Entropy of a four-state model with anisotropic exclusions on the square lattice

Each site of the infinite square lattice is in one of the states a, b, c, d. Neighbours along x may not form the pairs ad, bc, bd or cc, and neighbours along y must form one of the pairs ab, bc, bd, dd, in either order. All allowed configurations have weight 1. Bound κ = lim Z^(1/N), where Z sums these weights on a rectangle of N sites with free boundaries. The entropy per site is ln κ.

Bounds are rounded outwards (lower ones down, upper ones up). Gaps and percentages come from the printed numbers.

Let λₙ and μₙ be the growth factors of Z per row on an open strip and on a cylinder, with rows of n sites along x. Building Z column by column instead uses a matrix S that is symmetric, because the weights are mirror symmetric. Rayleigh's principle for S, with half of a strip as trial vector, gives κ^(n−m) ≥ λₙ/λₘ for odd m < n, and tr Sⁿ gives κⁿ ≤ μₙ for even n (Calkin–Wilf).

Each growth factor is the top eigenvalue of a transfer matrix T. Rows equivalent under spatial symmetry form one class, as do those joined by a slash, which continue alike. Entry (i, j) sums the weights of all rows of class j that can follow one of class i. Rows that are forbidden, or that nothing can follow, are left out.

Strip of 1, on a/c, b, d: T = [0 1 0; 2 0 1; 0 1 1], so λ₁ = 2.
Strip of 2, on aa/ac/cd, ab, bb, dd: T = [0 0 1 0; 0 1 0 0; 5 0 0 1; 0 0 1 1] has the characteristic factor x³ − x² − 6x + 5, so λ₂ ≈ 2.5758. Closing it changes nothing, so μ₂ = λ₂.
Strip of 3, on aaa/aac/aca/acd/cac/cdc/cdd/dcd, aab/bac, aba, abb, bab, bbb, ddd: T = [0 0 0 0 0 1 0; 0 0 0 1 0 0 0; 0 0 0 0 1 0 0; 0 2 0 0 0 0 0; 0 0 1 0 0 0 0; 11 0 0 0 0 0 1; 0 0 0 0 0 1 1] has the characteristic factor x³ − x² − 12x + 11, so λ₃ ≈ 3.5209.
Cylinder of 3, on aaa/aac/cdd, aab, abb, bbb, ddd: T = [0 0 0 1 0; 0 0 1 0 0; 0 1 0 0 0; 7 0 0 0 1; 0 0 0 1 1] has the characteristic factor x³ − x² − 8x + 7, so μ₃ ≈ 2.9191.
Strip of 4, on aaaa/aaac/aaca/aacd/acac/acdc/acdd/caac/cacd/cdcd/cddc/cddd/dcdd, aaab/acab/baac/bacd, aaba/abac, aabb/bbac, abab, abba, abbb, baab, babb, bbbb, dddd: T = [0 0 0 0 0 0 0 0 0 1 0; 0 0 0 0 0 0 1 0 0 0 0; 0 0 0 0 0 0 0 0 1 0 0; 0 0 0 2 0 0 0 0 0 0 0; 0 0 0 0 1 0 0 0 0 0 0; 0 0 0 0 0 0 0 1 0 0 0; 0 4 0 0 0 0 0 0 0 0 0; 0 0 0 0 0 1 0 0 0 0 0; 0 0 2 0 0 0 0 0 0 0 0; 23 0 0 0 0 0 0 0 0 0 1; 0 0 0 0 0 0 0 0 0 1 1] has the characteristic factor x³ − x² − 24x + 23, so λ₄ ≈ 4.9249.
Cylinder of 4, on aaaa/aaac/acac/acdc/cdcd/cddd, aaab/abac, aabb, abab, abbb, bbbb, dddd: T = [0 0 0 0 0 1 0; 0 0 0 0 1 0 0; 0 0 1 0 0 0 0; 0 0 0 1 0 0 0; 0 2 0 0 0 0 0; 17 0 0 0 0 0 1; 0 0 0 0 0 1 1] has the characteristic factor x³ − x² − 18x + 17, so μ₄ ≈ 4.2784.

Each eigenvalue lies between a Rayleigh quotient and the largest ratio (Tv)ᵢ/vᵢ of a positive vector (Collatz–Wielandt), and what follows uses those enclosures unrounded, or the exact values. The table takes the best m, and gives the least gap so far in ln κ over the entropy, Δ ≈ 0.347 per site.
n | m | κ ≥ | κ ≤ | gap/Δ | time
2 | 1 | 1.2878 | 1.6050 | 63% | <0.01 s
3 | 1 | 1.3268 | – | 55% | <0.01 s
4 | 3 | 1.3987 | 1.4383 | 8.0% | <0.01 s
5 | 3 | 1.4039 | – | 7.0% | <0.01 s
6 | 5 | 1.4125 | 1.4181 | 1.1% | 0.04 s
7 | 5 | 1.4131 | – | 1.0% | 0.03 s
8 | 7 | 1.41402 | 1.41493 | 0.19% | 1 s
9 | 7 | 1.41408 | – | 0.17% | 2 s

Strips and cylinders with rows along y give 1.4068 ≤ κ ≤ 1.4155 up to n = 6.

Altogether 1.41408 ≤ κ ≤ 1.41493, so 0.34647 ≤ ln κ ≤ 0.34709. Averaging each interaction independently, like Pauling, gives κ ≈ 4 × 9/16 × 7/16 = 0.98438, whose logarithm lies 104% of Δ below the lower bound.